A particle in a decomino with one partition

A · · · ·
B C D E ·
F G H I J

A to J are unit squares. A wall of zero thickness stands between H and I. Bound the lowest eigenvalue λ of the continuum −∇² in the lettered region, with ψ = 0 on its walls. Then bound the probabilities of some well-occupied squares.

Bounds, including those on probabilities, are rounded outwards (lower ones down, upper ones up). Gaps and the probabilities' ranges come from the printed bounds.

Enlarging the region lowers λ, so the enclosing 5×3 box gives λ ≥ π²(1/25 + 1/9) ≥ 1.491. Rounding it into a disc of the same area 10 also lowers it (Faber–Krahn), so λ ≥ 2.4048²π/10 ≥ 1.816. Along a wall-to-wall chord of length ℓ, the kinetic energy is at least π²/ℓ² per unit probability. Summed over the axis-parallel chords through a point, 1/ℓ² is 1/16 + 1/9 = 25/144 in B; 1/9 + 1/9 = 2/9 in F; 1/16 + 1/4 = 5/16 in C, D and E; 1/9 + 1/4 = 13/36 in G and H; 1/4 + 1/4 = 1/2 in I; 1/9 + 1 = 10/9 in A; and no less in J. So λ ≥ 25π²/144 ≥ 1.713.

The inscribed 3×2 rectangle BCDFGH gives λ ≤ 13π²/36 ≤ 3.565. A better trial state mixes the normalized ground states of three rectangles, each extended by zero: u₁ on BCDFGH (3×2, level 3.565), u₂ on BCDE (4×1, level 10.49) and u₃ on ABF (1×3, level 10.97). Where they overlap, (∫uᵢuⱼ, ∫∇uᵢ·∇uⱼ) is (0.534, 1.65) for u₁u₂; (0.290, 0.637) for u₁u₃; (0.171, 0.295) for u₂u₃. These are rounded to the safe side, and ψ = 50u₁ + 2u₂ + 3u₃ has ∫ψ² ≥ 2708.852 and ∫|∇ψ|² ≤ 9577.83, so λ ≤ 3.536.

Hersch's method gives each shared edge its own number p, and adds p∫ψ² over that edge to the energy on one side and −p∫ψ² on the other, which changes nothing in total. Each square then separates into intervals with these Robin coefficients at their ends (∞ at walls), and λ is at least the lowest square's level. The table gives each interval's two coefficients and its ground state, with rounded constants and coordinates measured within the square, and adds up the exact levels, each rounded down.

square | x ends: ground state | y ends: ground state | level ≥
A | (∞, ∞): sin(πx) | (−2.59, ∞): sinh(2.56(1−y)) | 9.86 − 6.55 = 3.31
B | (∞, −0.31): sin(1.34x) | (0.11, 2.59): sin(1.22(1−y) + 0.44) | 1.80 + 1.48 = 3.28
C | (0.31, 0.46): cos(0.848x − 0.35) | (0.06, ∞): sin(1.61(1−y)) | 0.71 + 2.58 = 3.29
D | (−0.46, 1.49): sin(0.505(1−x) + 0.33) | (0.31, ∞): sin(1.75(1−y)) | 0.25 + 3.05 = 3.30
E | (−1.49, ∞): sinh(1.27(1−x)) | (1.7, ∞): sin(2.22(1−y)) | −1.63 + 4.94 = 3.31
F | (∞, −0.62): sin(1.03x) | (∞, −0.11): sin(1.50y) | 1.05 + 2.24 = 3.29
G | (0.62, 0.44): cos(0.983x − 0.56) | (∞, −0.06): sin(1.53y) | 0.96 + 2.34 = 3.30
H | (−0.44, ∞): sin(1.23(1−x)) | (∞, −0.31): sin(1.34y) | 1.50 + 1.80 = 3.30
I | (∞, 2.59): sin(2.40x) | (∞, −1.7): sinh(1.55y) | 5.73 − 2.42 = 3.31
J | (−2.59, ∞): sinh(2.56(1−x)) | (∞, ∞): sin(πy) | −6.55 + 9.86 = 3.31

Hence λ ≥ 3.28, set by B. Subdividing tightens this. Each row below uses the optimal p on its grid for the lower bound, and Rayleigh–Ritz with piecewise biquadratic functions for the upper one. Graded parts grow as 1:3:5:… from both ends.

parts per side | numbers p | functions | lower | upper | gap/upper | time
1 | 11 | 23 | 3.30 | 3.47 | 4.9% | 7 ms
2 equal | 62 | 125 | 3.350 | 3.427 | 2.2% | 20 ms
4 equal | 284 | 569 | 3.380 | 3.419 | 1.1% | 40 ms
8 equal | 1208 | 2417 | 3.396 | 3.415 | 0.56% | 0.1 s
8 graded | 1208 | 2417 | 3.4044 | 3.4126 | 0.24% | 0.1 s
16 graded | 4976 | 9953 | 3.4095 | 3.4120 | 0.073% | 0.6 s

The certificate's 3.28 closes 92% of the gap between Faber–Krahn's 1.816 and the upper bound 3.4120.

Add a potential ±v where the ground state has probability P. As a trial state it gives λ(±v) ≤ λ ± vP, so with λ ≤ 3.4120, Hersch's lower bounds on λ(+v) and λ(−v) confine P.

place | v | λ(+v) ≥ | λ(−v) ≥ | proved range of P | best trial state
C | 0.5 | 3.5509 | 3.2569 | 27.7% to 31.1% | 29.4%
G | 0.5 | 3.5435 | 3.2639 | 26.3% to 29.7% | 28.0%
D | 0.5 | 3.4629 | 3.3455 | 10.1% to 13.3% | 11.6%
B | 0.5 | 3.4610 | 3.3478 | 9.8% to 12.9% | 11.3%